Moments of a positive wave function for a quadratic-plus-sextic potential in two dimensions

(a) A particle in two dimensions has H = −∇² + V with V = r⁶ − 4r² (ħ²/2m = 1). E₀ is its lowest energy with angular momentum ℓ = 2. Enclose E₀ by the method of Handy and Bessis, with no trial state.
(b) As in (a), with V = r⁶ − 10r².

Bounds are rounded outwards (lower ones down, upper ones up). Gaps and percentages come from the rounded numbers as printed.

(a) Writing ψ = r²e^(2iθ)f(r) makes f a radial function in 6 dimensions, with ∇²f = f″ + 5f′/r and weight r⁵.

The lowest eigenfunction f is positive, so μₙ = (r²ⁿ e^(−r⁴/4), f) are moments of a positive measure; set μ₀ = 1. Moving H onto the test function gives Eμₙ = (H(r²ⁿ e^(−r⁴/4)), f), which fixes each next moment.

Eμ₀ = 4μ₁ gives μ₁ = E/4. Now μ₁ ≥ 0, that is E ≥ 0.

Eμ₁ = 8μ₂ − 12μ₀ gives μ₂ = (E² + 48)/32. By Cauchy–Schwarz, μ₀μ₂ − μ₁² ≥ 0, that is 48 − E² ≥ 0. Its real zeros are near −6.93 and 6.928. It is negative for E ≥ 7, so E₀ < 7.

Eμ₂ = 12μ₃ − 32μ₁ gives μ₃ = (E³ + 304E)/384. By Cauchy–Schwarz, μ₁μ₃ − μ₂² ≥ 0, that is −E⁴ + 320E² − 6912 ≥ 0. Its real zeros are near −17.2, −4.83, 4.827 and 17.2. It is negative on [0, 4.8], so E₀ > 4.8.

So 4.80 ≤ E₀ ≤ 7.00, a gap of 25% of the height above the bottom of the well (8.95). Numerically (uncertified) E₀ ≈ 5.871. On the same scale the lower bounds 0.00 and 4.80 miss it by 66% and 12%, and the upper by 13%.

(b) Eμ₀ = −2μ₁ gives μ₁ = −E/2. Now μ₁ ≥ 0, that is E ≤ 0.

Eμ₁ = 2μ₂ − 12μ₀ gives μ₂ = (24 − E²)/4. By Cauchy–Schwarz, μ₀μ₂ − μ₁² ≥ 0, that is 12 − E² ≥ 0. Its real zeros are near −3.4641 and 3.46. It is negative for E ≤ −3.47, so E₀ > −3.47.

Eμ₂ = 6μ₃ − 32μ₁ gives μ₃ = (−E³ − 40E)/24. By Cauchy–Schwarz, μ₁μ₃ − μ₂² ≥ 0, that is −E⁴ + 92E² − 864 ≥ 0. Its real zeros are near −9.02, −3.25828, 3.26 and 9.02. It is negative on [−3.258, 0], so E₀ < −3.258.

Eμ₃ = 10μ₄ − 60μ₂ gives μ₄ = (−E⁴ − 400E² + 8640)/240. By Cauchy–Schwarz, μ₂μ₄ − μ₃² ≥ 0, that is −E⁶ + 364E⁴ − 31360E² + 311040 ≥ 0. Its real zeros are near −15.4, −10.7, −3.37235, 3.37, 10.7 and 15.4. It is negative on [−3.47, −3.373], so E₀ > −3.373.

So −3.373 ≤ E₀ ≤ −3.258, a gap of 1.3% of the height above the bottom of the well (8.85). Numerically (uncertified) E₀ ≈ −3.3265. On the same scale the lower bounds −3.470 and −3.373 miss it by 1.6% and 0.53%, and the upper bounds 0.000 and −3.258 by 38% and 0.77%.